Boundary terms in a cluster bound for the attractive Hubbard model on the star lattice at n = 1

Spin-½ electrons move on an infinite two-dimensional lattice with sites A, B, C, D, E and F in each cell. Each cell's bonds, with the far end's cell offset in brackets, are of two types:
  α (in triangles): A–B, A–C, B–C, D–E, D–F, E–F, with t = 1
  β (between triangles): A–D, E–B(1,0), F–C(0,1), with t = 0.5
Each site has three bonds.

  H = −Σ_bonds t T_ij + Σ_sites U d_i,

with T_ij = Σ_σ (c†_iσ c_jσ + h.c.), n_i = n_i↑ + n_i↓ and d_i = n_i↑ n_i↓. Here U = −1. There is n = 1 electron per site, and e is the ground-state energy per site.

Take the cluster A00 B00 C00 D00 E00, with sites numbered 1 to 5 in that order. Sites are named by position, so B10 is site B of cell (1,0). Which equalities between the means of equivalent operators raise its lower bound on e most, once the weights of H's own terms are optimized?

Bounds are rounded outwards (lower ones down, upper ones up). Gaps and percentages come from the printed numbers.

Averaging a ground state over the lattice's symmetries keeps its energy and gives equivalent terms equal means. All sites are equivalent. So if a cluster operator h has the same total coefficient, for each type of term, as one cell of H − μ Σ n_i, then 6e − 6μ = ⟨h⟩, which is at least the lowest level λ of h over all sectors of particle number and Sᶻ. Each bound has its own best μ, and a cluster's means refer to a mixture of the lowest states of h with the right density. The cluster has the bonds α 12 13 23 45, β 14. Equal weights give
  h = −1.5(T_12 + T_13 + T_14 + T_23 + T_45) − 1.2(d_1 + d_2 + d_3 + d_4 + d_5) − μ[1.2(n_1 + n_2 + n_3 + n_4 + n_5)],
and e ≥ −1.7632 at μ ≈ 0.11. The largest sector has 100 states. Some of the means that should agree are (uncertified)
  d_1 0.242, d_2 0.185, d_3 0.185, d_4 0.400, d_5 0.522;
  T_12 0.949, T_13 0.949, T_23 1.531, T_45 1.240;
  n_1 0.914, n_2 0.780, n_3 0.780, n_4 1.206, n_5 1.320.
The optimized weights, at μ = −0.03, round to
  h = −4.77(T_12 + T_13)/2 − 1.23 T_23 − 1.5 T_14 − 6.17 d_1 + 0.17 d_4 + 2.11 n_1 − 2.47(n_2 + n_3)/2 + 0.54 n_4.
With 0, 1, 2, … electrons the lowest levels are about 0.00, −4.36, −9.341, −9.346, −9.351, −9.351, −9.351, −9.348, −9.343, −7.17, −5.64. The proved minimum gives e ≥ [−9.3513 − 0.03 × 6]/6 ≥ −1.5886. A separate certificate, not shown, has less rounded coefficients, and its own minimum over all particle numbers gives −1.5864.

Upper bounds come from trial states. Uncorrelated sites, filled at random so as to minimize just the on-site terms, have energy −0.5. A BCS state (on-site pair amplitudes up to 0.17) gives e ≤ −1.4630. Separate strips holding 8/9 of the bonds, in matrix-product states of bond dimension 50, give e ≤ −1.4397. A gap is the distance from a lower bound to −1.4630, relative to the energy −0.5 + 1.4630 = 0.9630 gained over the uncorrelated sites.

If operators O₁ and O₂ are equivalent in the lattice, a multiple of O₁ − O₂ may be added to h, and the best one forces ⟨O₁⟩ = ⟨O₂⟩. We write S_i for the spin at i, X_ij = Σ_σ (c†_iσ c_jσ + h.c.) n_i,−σ, Y_ij = Σ_σ (c†_iσ c_jσ + h.c.)(n_i,−σ − n_j,−σ)², S_ij = ½ c†_i σ c_j + h.c. (σ being the Pauli matrices) and R_kij = c†_k↑ c†_k↓ (c_i↓ c_j↑ + c_j↓ c_i↑) + h.c. For the five types of operator whose means disagree most, among simple ones on up to three orbitals, imposing just the most violated relation gives
  n_4 T_15 − n_1 T_34, with mean 0.967: e ≥ −1.5625;
  T_15 − T_34, with mean 0.859: e ≥ −1.5629;
  n_3 T_15 − n_5 T_34, with mean 0.712: e ≥ −1.5784;
  n_2 T_15 − n_5 T_24, with mean 0.712: e ≥ −1.5784;
  Y_15 − Y_24, with mean 0.503: e ≥ −1.5676.
Each step below makes such trials and keeps the best, reoptimizing all coefficients. An arrow is a translation, and ~ another symmetry.
step | O₁ | O₂ | their sites | ⟨O₁⟩, ⟨O₂⟩ before | both after | lower bound | its rise as a share of the starting gap
1 | n_4 T_15 | n_1 T_34 | D00 A00 E00 ~ A00 C00 D00 | 0.095, −0.872 | −0.376 | −1.5625 | 19%
2 | T_15 | T_24 | A00 E00 ~ B00 D00 | 0.033, −0.700 | −0.214 | −1.5404 | 18%
3 | n_1 n_4 n_5 | n_1 n_3 n_4 | A00 D00 E00 ~ A00 C00 D00 | 0.771, 0.542 | 0.696 | −1.5390 | 1.1%
4 | T_15 | T_34 | A00 E00 ~ C00 D00 | −0.226, −0.335 | −0.266 | −1.5373 | 1.4%
5 | n_4 T_15 | n_1 T_24 | D00 A00 E00 ~ A00 B00 D00 | −0.536, −0.740 | −0.634 | −1.5365 | 0.6%
6 | n_2 n_3 | n_1 n_2 | B00 C00 ~ A00 B00 | 1.088, 0.937 | 0.875 | −1.5360 | 0.4%
7 | Y_23 | Y_45 | B00 C00 ~ D00 E00 | 0.694, 0.535 | 0.662 | −1.5357 | 0.2%
8 | R_123 | R_312 | A00 B00 C00 ~ C00 A00 B00 | 0.220, 0.142 | 0.234 | −1.5345 | 1.0%
9 | n_4 n_5 | n_1 n_3 | D00 E00 ~ A00 C00 | 1.001, 0.896 | 0.908 | −1.5338 | 0.6%
10 | R_134 | R_415 | A00 C00 D00 ~ D00 A00 E00 | 0.298, 0.236 | 0.284 | −1.5332 | 0.5%
11 | R_214 | R_514 | B00 A00 D00 ~ E00 A00 D00 | 0.007, −0.068 | −0.015 | −1.5330 | 0.2%
12 | X_32 | X_31 | C00 B00 ~ C00 A00 | 0.445, 0.382 | 0.403 | −1.5326 | 0.3%
13 | X_45 | X_21 | D00 E00 ~ B00 A00 | 0.445, 0.383 | 0.398 | −1.5322 | 0.3%
14 | n_3 T_12 | n_1 T_23 | C00 A00 B00 ~ A00 B00 C00 | 0.697, 0.656 | 0.669 | −1.5317 | 0.4%
15 | S_5·S_13 | S_3·S_45 | E00 A00 C00 ~ C00 D00 E00 | 0.007, −0.053 | −0.002 | −1.5316 | 0.1%

At step 2 the largest mismatch, 0.886 between n_2 T_34 and n_3 T_24, would have gained 0.0129, against 0.0221 for the one kept.

Optimizing the weights of H's terms imposes 11 relations and gives −1.5864. Whole families, with P_ij = c†_i↑ c†_i↓ c_j↓ c_j↑ + h.c., add to that:
family | more relations | lower bound | share of that gap closed
+ T_ij | 2 | −1.5383 | 39%
+ n_k T_ij | 15 | −1.5383 | 39%
+ X_ij | 14 | −1.5409 | 37%
+ d_k T_ij | 15 | −1.5454 | 33%
+ Y_ij | 5 | −1.5474 | 32%
+ S_k·S_ij | 15 | −1.5480 | 31%
+ R_kij | 15 | −1.5494 | 30%
+ n_k S_i·S_j | 15 | −1.5658 | 17%
+ d_k S_i·S_j | 15 | −1.5676 | 15%
+ S_i·S_j | 5 | −1.5820 | 3.6%
+ n_i d_j | 14 | −1.5832 | 2.6%
+ P_ij | 5 | −1.5833 | 2.5%
+ d_i d_j | 5 | −1.5846 | 1.5%
+ n_i n_j | 5 | −1.5855 | 0.7%
+ the families on up to two orbitals together | 55 | −1.5310 | 45%
The first eight families' largest mismatches at the optimized weights are T_15 0.397 against T_34 −0.462; n_4 T_15 0.095 against n_1 T_34 −0.872; X_51 0.185 against X_24 −0.279; d_4 T_15 −0.037 against d_1 T_24 −0.352; Y_15 0.216 against Y_24 −0.287; S_4·S_12 0.120 against S_1·S_45 −0.057; R_145 0.170 against R_412 −0.203; n_4 S_1·S_5 0.005 against n_1 S_2·S_4 −0.074.
The family n_k n_i n_j, with four relations, gains next to nothing alone and has no row. The last row took 1 s from a warm start, and the 15 chosen relations reach 99% of its gain over their starting point.

The gap 0.0680 of the best bound splits among the terms of H by the difference of their uncertified means:
term | coefficient per site | mean in the bound | in the best trial state | part of the gap
d_i | −1 | 0.308 | 0.280 | 0.028
T_ij on α bonds | −1 | 0.946 | 0.964 | −0.018
T_ij on β bonds | −0.25 | 1.106 | 0.874 | 0.058

Result: −1.5310 ≤ e ≤ −1.4630, a gap of 7.1%. The lower bound comes from adding the families on up to two orbitals together, by a separate certificate that is not shown.